Heat-bath dynamics of sequences of 5 letters with forbidden neighbours

Each site of an infinite chain holds one of a, b, c, d, e. There may be no string bd, be, cc, ce, db, de, eb, ec or ed. All allowed configurations have equal weight. At rate 1 each site is redrawn given all the others. Bound the generator's gap Δ in equilibrium.

All bounds are rounded outwards (lower ones down, upper ones up). The percentage width comes from the printed bounds.

Minus the generator is H = Σhᵢ, with projectors hᵢ = 1 − (conditional average over site i). In each context, with a dot for that site, the odds of a:b:c:d:e are
1:1:1:1:1 in a·a
1:1:1:0:0 in a·b b·a b·b
1:1:0:1:0 in a·c c·a c·c
1:0:1:1:0 in a·d d·a d·d
1:0:0:0:1 in a·e e·a e·e
1:1:0:0:0 in b·c c·b
1:0:1:0:0 in b·d d·b
1:0:0:1:0 in c·d d·c
Elsewhere its value is forced.
The moves connect all fillings of 2 or more sites, so only constants are invariant.

Path coupling gives Δ ≥ κ if a one-site difference between two copies always heals faster, by κ, than it spreads. The same update rule extends to forbidden configurations, so the copies may pass through those. The difference heals at rate 1, and spreads at the total variation by which it shifts a neighbour's law. When the site beyond is a, b, c, d, e, that is:
difference | either side | worst total
a/b | 2/5, 0, 1/3, 1/3, 1/2 | 1
a/c | 2/5, 1/3, 0, 1/3, 1/2 | 1
a/d | 2/5, 1/3, 1/3, 0, 1/2 | 1
a/e | 3/5, 2/3, 2/3, 2/3, 0 | 4/3
b/c | 1/3, 1/3, 1/3, 1/2, 0 | 1
b/d | 1/3, 1/3, 1/2, 1/3, 0 | 1
b/e | 2/3, 2/3, 1/2, 1/2, 1/2 | 4/3
c/d | 1/3, 1/2, 1/3, 1/3, 0 | 1
c/e | 2/3, 1/2, 2/3, 1/2, 1/2 | 4/3
d/e | 2/3, 1/2, 1/2, 2/3, 1/2 | 4/3
So κ = 1 − 4/3 = −1/3, which fails.

H² is H plus anticommutators, and only nearby ones can be negative. They obey {hᵢ,hⱼ} ≥ −c(hᵢ + hⱼ), with c the largest canonical correlation below 1 between the two sites, given the rest. The leading cases, one for each nonzero value:
context | joint weights | c²
a··a | [[1,1,1,1,1], [1,1,1,0,0], [1,1,0,1,0], [1,0,1,1,0], [1,0,0,0,1]] | (9x − 1)²(900x² − 301x + 9) = 0, x = 0.301
a··b | [[1,1,1,0,0], [1,1,1,0,0], [1,1,0,0,0], [1,0,1,0,0], [1,0,0,0,0]] | (90x − 13)(6x − 1) = 0, x = 1/6
a··e | [[1,0,0,0,1], [1,0,0,0,0], [1,0,0,0,0], [1,0,0,0,0], [1,0,0,0,1]] | 3/10
b··b | [[1,1,1,0,0], [1,1,1,0,0], [1,1,0,0,0], [0,0,0,0,0], [0,0,0,0,0]] | 1/9
b··d | [[1,0,1,1,0], [1,0,1,0,0], [1,0,0,1,0], [0,0,0,0,0], [0,0,0,0,0]] | (36x − 1)(4x − 1) = 0, x = 1/4
b··e | [[1,0,0,0,1], [1,0,0,0,0], [1,0,0,0,0], [0,0,0,0,0], [0,0,0,0,0]] | 1/3
So c ≤ 0.578: H² ≥ (1 − 2c)H has coefficient −0.156 and fails.

The transfer matrix on a, b, c, d, e is [[1,1,1,1,1], [1,1,1,0,0], [1,1,0,1,0], [1,0,1,1,0], [1,0,0,0,1]]. From (x + 1)(x − 1)(x³ − 4x² + x + 3) = 0 its top eigenvalue is 3.461, with eigenvector (1, 0.6847, 0.6847, 0.6847, 0.4064). Unrounded, these give P(aa) = 0.1124, P(ab) = 0.0769, P(ac) = 0.0769, P(ad) = 0.0769, P(ae) = 0.0457, P(ba) = 0.0769, P(bb) = 0.0527, P(bc) = 0.0527, P(ca) = 0.0769, P(cb) = 0.0527, P(cd) = 0.0527, P(da) = 0.0769, P(dc) = 0.0527, P(dd) = 0.0527, P(ea) = 0.0457, P(ee) = 0.0186.

Upper bounds. A test function Σₓe^(ikx)uₓ gives Δ ≤ f/S, its Dirichlet form over its variance, per site. Below, [w] is 1 where the string w occurs and 0 elsewhere. For u = [e] at k = 0, f sums probability × rate × |change|² over one direction of each move that contributes: a(e→a)a 0.0325 × 1/5 × 1; a(e→a)e 0.0132 × 1/2 × 1; a(e→b)a 0.0325 × 1/5 × 1; a(e→c)a 0.0325 × 1/5 × 1; a(e→d)a 0.0325 × 1/5 × 1; e(e→a) 0.0186 × 1/2 × 1. S is the Fourier sum of the covariances at all distances, and both come from unrounded values. The best few distinct bounds from each length of string, with k the best multiple of π/2 or π/3 for each u:
u | mean | covariance at distance 0, 1, … | k | S | f | Δ ≤
[c] | 0.182 | 0.149, −0.0332, 0.0124 | π | 0.2481 | 0.1208 | 0.487
[e] | 0.0642 | 0.0601, 0.0144, 0.00660 | 0 | 0.109 | 0.0419 | 0.385
[b] − [d] | 0 | 0.365, 0.105, 0.0304 | 0 | 0.6610 | 0.2944 | 0.446
[b] − [e] | 0.118 | 0.233, 0.0573, 0.0244 | 0 | 0.4169 | 0.1756 | 0.422
[ae] | 0.0457 | 0.0436, −0.00209, 0.00173 | 0 | 0.04350 | 0.02866 | 0.659
[ee] | 0.0186 | 0.0182, 0.00502, 0.00121 | 0 | 0.03232 | 0.02393 | 0.741
Optimizing u on 2, 3, 4 sites (11, 40, 137 parameters, 0.07 s) gives Δ ≤ 0.327, 0.303, 0.301 at k = 0.

Lower bounds. Let εₘ be the least nonzero level of m consecutive terms with the worst fixed boundary. Terms more than 1 apart commute, so their products are ≥ 0, and ‖h‖ ≤ 1. Squaring the block and adding its translates, as Knabe did, then gives Δ ≥ (mεₘ − 1)/(m − 1). Gosset and Mozgunov's weights j(m + 1 − j) on the terms give (25/21)(ε₄ − 1/5) at m = 4. A semidefinite program also finds a γ for which H² − γH splits into positive m-term pieces and positive distant products, so Δ ≥ γ.
m | largest matrix | εₘ ≥ | that boundary | Knabe | Gosset–Mozgunov | unknowns in the program | γ | seconds
2 | 16 | 0.4226 | b…e | none | none | 46 | fails (≈ −0.11) | 0.05
3 | 56 | 0.3452 | a…e | 0.0178 | 0.0627 | 765 | 0.232 | 0.6
4 | 193 | 0.3032 | e…e | 0.0709 | 0.122 | – | not run | 0.2

So 0.232 ≤ Δ ≤ 0.301, a width of 23% of the upper bound.